Sharing out the kinetic energy in He₂H₁₀¹³⁺ as an eclipsed pentagonal dumbbell

Nucleus 1 (charge 2) is at (0,0,0.25); nucleus 2 (charge 2) is at (0,0,−0.25); nuclei 3–7 (charge 1) are at height z = 0.5, 0.425 from the z axis, at azimuths 0°, 72°, …, 288°; nuclei 8–12 (charge 1) are at height z = −0.5, 0.425 from the z axis, at azimuths 0°, 72°, …, 288°. They are held fixed. An electron in ℝ³, at distances r₁, …, r₁₂ from them, has H = −½Δ − 2/r₁ − 2/r₂ − 1/r₃ − … − 1/r₁₂ in atomic units. How well do fragments of fewer than 12 nuclei bound its ground energy E from below?

Bounds are rounded outwards (lower ones down, upper ones up). Gaps, and the percentages of them closed, come from the printed bounds.

The point group D₅h makes the sites within {1,2} and {3–12} equivalent. The distances are
site | to 1,2 | to 3–12
1 | 0.5 | 0.493 (×5), 0.862 (×5)
3 | 0.493, 0.862 | 0.4996 (×2), 0.808 (×2), 1, 1.12 (×2), 1.29 (×2)

If H is an average of Hamiltonians with charges on fewer sites, E is at least the average of their ground energies, since H's ground state is a trial state for each of these fragments. If each fragment's weight is shared among its images under D₅h, it's enough to match the total charges 4 on {1,2} and 10 on {3–12}. Single atoms do best with charge 14 each and the weights 2/7 and 5/7, which gives E ≥ −98. For more sites, a search with linear programs picks weights, and charges in steps of 1. Beyond pairs it skips some sets of sites, favouring the most spread out. Pairs are certified in spheroidal coordinates, larger fragments by Birman–Schwinger.

With nearest-neighbour pairs:
−½Δ − 4/r₁ − 10/r₃ (sites 0.493 apart) ≥ −58.20, weight 1
Its images average to H, so E ≥ −58.20.

With all pairs:
−½Δ − 7/r₁ − 7/r₈ (sites 0.862 apart) ≥ −33.20, weight 4/7
−½Δ − 7/r₃ − 7/r₁₀ (sites 1.29 apart) ≥ −30.01, weight 3/7
The charges add up: (4/7)(7) = 4 on {1,2}; (4/7)(7) + (3/7)(14) = 10 on {3–12}. So E ≥ −(4/7)(33.20) − (3/7)(30.01) ≥ −31.84.

With triples:
−½Δ − 4/r₁ − 4/r₈ − 4/r₁₀ (sites 0.862, 0.862, 0.808 apart) ≥ −19.64, weight 1/6
−½Δ − 5/r₁ − 5/r₈ − 5/r₁₀ ≥ −26.57, weight 2/3
−½Δ − 4/r₃ − 4/r₅ − 4/r₁₁ (sites 0.808, 1.29, 1.12 apart) ≥ −17.65, weight 1/6
The charges add up: (1/6)(4) + (2/3)(5) = 4 on {1,2}; (1/6)(8) + (2/3)(10) + (1/6)(12) = 10 on {3–12}. So E ≥ −(1/6)(19.64) − (2/3)(26.57) − (1/6)(17.65) ≥ −23.93.

With quadruples:
−½Δ − 3/r₁ − 3/r₂ − 3/r₃ − 3/r₁₀ (sites 0.5, 0.493, 0.862, 0.862, 0.493, 1.29 apart) ≥ −20.85, weight 1/7
−½Δ − 3/r₁ − 3/r₃ − 3/r₉ − 4/r₁₁ (sites 0.493, 0.862, 0.862, 1.12, 1.29, 0.808 apart) ≥ −19.43, weight 2/7
−½Δ − 4/r₁ − 3/r₃ − 4/r₉ − 4/r₁₁ ≥ −24.02, weight 4/7
The charges add up: (1/7)(6) + (2/7)(3) + (4/7)(4) = 4 on {1,2}; (1/7)(6) + (2/7)(10) + (4/7)(11) = 10 on {3–12}. So E ≥ −(1/7)(20.85) − (2/7)(19.43) − (4/7)(24.02) ≥ −22.26.

All 12 nuclei together, with 17 Sturmian shells each, give −20.8350 ≤ E ≤ −20.8299 in 4.2 s. Gaps are measured from −20.8299.
fragments | site sets tried | lower | gap/(−E) | previous gap closed | added time
atoms | 2 | −98 | 370% | – | –
nearest-neighbour pairs | 1 | −58.20 | 179% | 52% | 0.2 s
all pairs | 8 | −31.84 | 53% | 71% | 0.5 s
triples | 8 | −23.93 | 15% | 72% | 11 s
quadruples | 10 | −22.26 | 6.9% | 54% | 21 s

By weight, the chosen pairs are 1.05 apart, against 0.852 over all 66 pairs. Searching again without one pair and its equivalents takes −31.84 to −33.29 for {1,8} and −32.22 for {3,10}. The pair bound lets each fragment choose its own state, with these uncertified moments:
state | ⟨−½Δ⟩ | ⟨1/r⟩ at 1,2 | ⟨1/r⟩ at 3–12
{1,8}, charges 7, 7 | 22.5 | 3.98 | 3.98
{3,10}, charges 7, 7 | 24.2 | – | 3.87
all 12 | 5.3 | 2.69 | 1.53
On average they pay 23.2 of kinetic energy for 55.0 of attraction, where the real state pays 5.3 for 26.1.